Forces and potentials from energy bounds for ¹A′ and ³A′ in Li₂H⁵⁺ (isosceles triangle with apex angle 90°, R = 1 bohr)

Two electrons move in the continuum around fixed nuclei: Li(1) and H are each a distance R from Li(2), at an angle of 90°, where R = 1. In atomic units Ĥ = h₁ + h₂ + 1/r₁₂, with h = −∇²/2 − 3/r_Li(1) − 3/r_Li(2) − 1/r_H. Energies omit the nuclear repulsion, 3/1 + 9/1 + 3/1.4142 ≈ 14.121. The point group is Cs, with Li(1) at (0.59, 0, 0), Li(2) at (−0.38, −0.24, 0) and H at (−0.62, 0.73, 0). In each of the sectors ¹A′ (totally symmetric) and ³A′, the levels are E₀ ≤ E₁ ≤ …, with each multiplet counted once. What does an enclosure of E₀ prove about the exact state?

Bounds are rounded outwards (lower ones and ρ down, upper ones up), and the factor 2λ + 2c − s is rounded up. Relative widths come from the printed numbers.

Certified lower bounds on the levels of h include −9.097 (1a′), −7.157 (2a′), −4.643 (3a′) and −3.538 (4a′). Their sums bound the levels of Ĥ, as the repulsion is positive. Bazley's projection, 1/r₁₂ ≥ (Q r₁₂ Q)⁻¹ with Q spanned by the pairs of 38 orbitals, restores part of it:

sector | some low configurations without repulsion | Bazley's E₀ ≥ | Bazley's E₁ ≥
¹A′ | (1a′)² −18.194, 1a′ 2a′ −16.254, (2a′)² −14.314 | −16.780 | −14.561
³A′ | 1a′ 2a′ −16.254, 1a′ 3a′ −13.740, 1a′ 4a′ −12.635 | −15.309 | −12.887

A normalized ψ of K correlated Gaussians has λ = ⟨Ĥ⟩ and r = (Ĥ − λ)ψ. Even with half its kinetic energy, h is certified to stay above −13.9. So with T the electrons' kinetic energy and any s > 0, Ĥ + c ≥ (T + s)/2 for c = 27.8 + s/2. Given ρ ≤ E₁ and μ ≥ ⟨r|(Ĥ + c)⁻¹|r⟩, the weighted Temple inequality bounds λ − E₀ by ε = μ(ρ + c)/(ρ − λ). Where Bazley's bound on E₀ is closer, ε is the distance to that. The part χ of ψ orthogonal to the exact state lies above ρ and has ⟨χ|Ĥ − E₀|χ⟩ ≤ ε, so ‖χ‖² ≤ b = ε/(ρ − λ) and ⟨χ|T|χ⟩ ≤ τ = 2ε + (2λ + 2c − s)b. By hydrogen's inequality ⟨χ|1/r|χ⟩ ≤ ‖χ‖‖∇χ‖, its 1/r₁₂ is at most √(bτ), and its Σ1/r over both electrons twice that. For an operator A ≥ 0, √⟨A⟩ obeys the triangle inequality, so the exact mean lies between the two values (√⟨ψ|A|ψ⟩ ± √⟨χ|A|χ⟩)², once the larger is divided by 1 − b. Each step is rounded outwards, with μ covering the rounding of λ, and each ± has one more unit in its last digit for the rounding of the root before it.

¹A′ has ρ = −14.561, s = 5 and c = 30.3. Some smaller bases give:

K | λ | μ | ε | b | τ | √(T in ψ) ± √τ | exact T
32 | −16.6962 | 0.00940 | 0.0693 | 0.0325 | 0.861 | 2.832 ± 0.929 | [3, 15]
64 | −16.69967 | 0.00122 | 0.00898 | 0.00420 | 0.112 | 2.833 ± 0.336 | [6.2, 10.1]
128 | −16.700107 | 0.000117 | 0.000861 | 0.000403 | 0.0107 | 2.833 ± 0.105 | [7.4, 8.7]

At K = 256 (27 s), λ = −16.700145 and μ = 1.57×10⁻⁵. Rounding up, ε = 0.000116, b = 0.000116/2.139145 = 5.43×10⁻⁵, τ = 2·0.000116 + 22.20·5.43×10⁻⁵ = 0.00144 and √(bτ) = 0.000280.

A | mean in ψ | its root ± √(bound in χ) | exact mean | relative width
T | 8.02639 | 2.8331 ± 0.0381 | [7.81, 8.25] | 5.5%
1/r₁₂ | 1.37210 | 1.1714 ± 0.0169 | [1.332, 1.413] | 5.9%
Σ1/r_Li(1) | 3.84652 | 1.9613 ± 0.0238 | [3.75, 3.95] | 5.2%
Σ1/r_Li(2) | 4.24196 | 2.0596 ± 0.0238 | [4.14, 4.35] | 5.0%
Σ1/r_H | 1.83321 | 1.3540 ± 0.0238 | [1.76, 1.90] | 7.6%

³A′ has ρ = −12.887, s = 5 and c = 30.3. Some smaller bases give:

K | λ | μ | ε | b | τ | √(T in ψ) ± √τ | exact T
32 | −15.2829 | 0.00617 | 0.0261 | 0.0109 | 0.326 | 3.238 ± 0.572 | [7.1, 14.7]
64 | −15.28513 | 0.000743 | 0.00540 | 0.00226 | 0.0674 | 3.238 ± 0.261 | [8.8, 12.3]
128 | −15.285390 | 9.22×10⁻⁵ | 0.000670 | 0.000280 | 0.00835 | 3.2379 ± 0.0915 | [9.8, 11.1]

At K = 256 (24 s), λ = −15.2854217 and μ = 9.81×10⁻⁶. Rounding up, ε = 0.0000713, b = 0.0000713/2.3984217 = 2.98×10⁻⁵, τ = 2·0.0000713 + 25.03·2.98×10⁻⁵ = 0.000889 and √(bτ) = 0.000163.

A | mean in ψ | its root ± √(bound in χ) | exact mean | relative width
T | 10.48374 | 3.2379 ± 0.0300 | [10.29, 10.68] | 3.7%
1/r₁₂ | 0.94173 | 0.9704 ± 0.0129 | [0.916, 0.967] | 5.4%
Σ1/r_Li(1) | 4.16252 | 2.0402 ± 0.0182 | [4.08, 4.24] | 3.8%
Σ1/r_Li(2) | 4.15296 | 2.0379 ± 0.0182 | [4.07, 4.23] | 3.9%
Σ1/r_H | 1.76446 | 1.3283 ± 0.0182 | [1.716, 1.814] | 5.6%

The total energy E is E₀ ∈ [λ − ε, λ] plus the centres' own [14.1213, 14.1214]. The virial theorem gives the force on a uniform stretch, −R dE/dR = E + ⟨T⟩:

state | E | E + ⟨T⟩ | dE/dR | the frame tends to
¹A′ | [−2.5790, −2.5787] | [5.2310, 5.6713] | [−5.68, −5.23] | expand
³A′ | [−1.1642, −1.1640] | [9.1258, 9.5160] | [−9.52, −9.12] | expand

The exact means are ordered (with overlapping ones in braces) as follows.
T: ¹A′ < ³A′
1/r₁₂: ³A′ < ¹A′
Σ1/r_Li(1): ¹A′ < ³A′
Σ1/r_Li(2): {³A′, ¹A′}
Σ1/r_H: {³A′, ¹A′}